The best order of 5 unequal inverse-square repellers on a ring

5 classical particles move on a circle of radius 1: 2 of kind A (charge q = 2), 1 of kind B (charge q = 3), 1 of kind C (charge q = 4) and 1 of kind D (charge q = 6). A pair at chord distance r adds qq′/r². Find the order in the ground state, and enclose its energy E₀.

Bounds, including the cost of other orders, are rounded outwards (lower ones down, upper ones up), and the closest rival's energy down and its slack up. Percentages come from the printed bounds.

Clusters first. Each pair is best off diametrically opposite, which gives AA 1 × 1, AB 2 × 1.5, AC 2 × 2, AD 2 × 3, BC 1 × 3, BD 1 × 4.5, CD 1 × 6. So E₀ ≥ 27.5. The sum of a triple's three such pair energies has the minimum (certified as below) AAB 5.303 (×1), AAC 6.562 (×1), AAD 9.000 (×1), ABC 8.552 (×2), ABD 11.638 (×2), ACD 14.186 (×2), BCD 17.770 (×1). Each pair lies in 3 triples, and dividing the total by 3 gives E₀ ≥ 35.79. The 5 clusters of 4, divided by 3, give 43.96.

In a fixed cyclic order a pair's angle θ stays between 0 and 2π, and with r = 2 sin(θ/2) its energy has a second derivative of at least (1/8)qq′. Under shifts δ with Σqδ = 0, the pairs' Taylor terms ½ × (1/8)qq′(δ − δ′)² add up to (17/16)Σqδ², as Σq = 17. So trial angles with net torques G (per radian) bound their whole order by E ≥ E_trial − Σ (4/17)G²/q. Take ABCAD at 0, 63, 138, 206, 283 degrees. For each later particle, a row gives the distance, the pair energy and the torque on that particle, each calculated from the angles.
A₁ | 1.045, 5.49441, 8.966 | 1.867, 2.2947, 0.881 | 1.949, 1.0533, −0.243 | 1.245, 7.74145, −9.732
B₂ | 1.218, 8.09519, 10.55 | 1.897, 1.66793, 0.558 | 1.879, 5.09613, −1.855
C₃ | 1.118, 6.39597, 9.482 | 1.907, 6.59648, 2.08
A₄ | 1.245, 7.74145, 9.732
particle | G | slack
A₁ | 0.128 | 0.0019
B₂ | −0.287 | 0.0065
C₃ | −0.131 | 0.0010
A₄ | 0.065 | 0.00050
D₅ | 0.225 | 0.0020
The rows' pair energies sum to 16.58386 + 14.85925 + 12.99245 + 7.74145. The minimum for ABCAD is therefore in [52.165, 52.178].

trial for ABCAD | lower | upper | gap/E₀
equal spacing | 45.0 | 52.8 | 15%
equilibrium rounded to 5° | 50.7 | 52.3 | 3.1%
equilibrium rounded to 1° | 52.165 | 52.178 | 0.025%
equilibrium rounded to 0.1° | 52.17507 | 52.17520 | 0.00025%
Measured from the final upper bound, the cluster bounds leave 47%, 31% and 16%.

The closest rival, ABDAC, taken at 0, 62.3, 147.3, 224.5, 292.6, has the torques −0.012, −0.007, 0.003, −0.022, 0.037, so it can't go below its energy less its slack, 52.2580 − 0.0002 = 52.2578. Certifying all 6 orders (up to rotation and reflection) at their equilibria, in interval arithmetic, took under 0.01 s.
rank | order | spacings, each to the nearest degree | E, at least
1 | ABCAD | 63, 75, 68, 77, 77 | 52.17518
2 | ABDAC | 62, 85, 77, 68, 67 | 52.2580
3 | AACBD | 55, 67, 76, 85, 76 | 52.350
4 | ABACD | 62, 62, 68, 92, 77 | 52.425
5 | AABCD | 55, 61, 75, 92, 76 | 52.525
6 | AABDC | 55, 62, 85, 92, 67 | 52.616
The first equilibrium's energy is at most 52.17519. So 52.17518 ≤ E₀ ≤ 52.17519, and the ground state is ABCAD. Any inequivalent order costs at least 0.082 more, about 0.16% of E₀.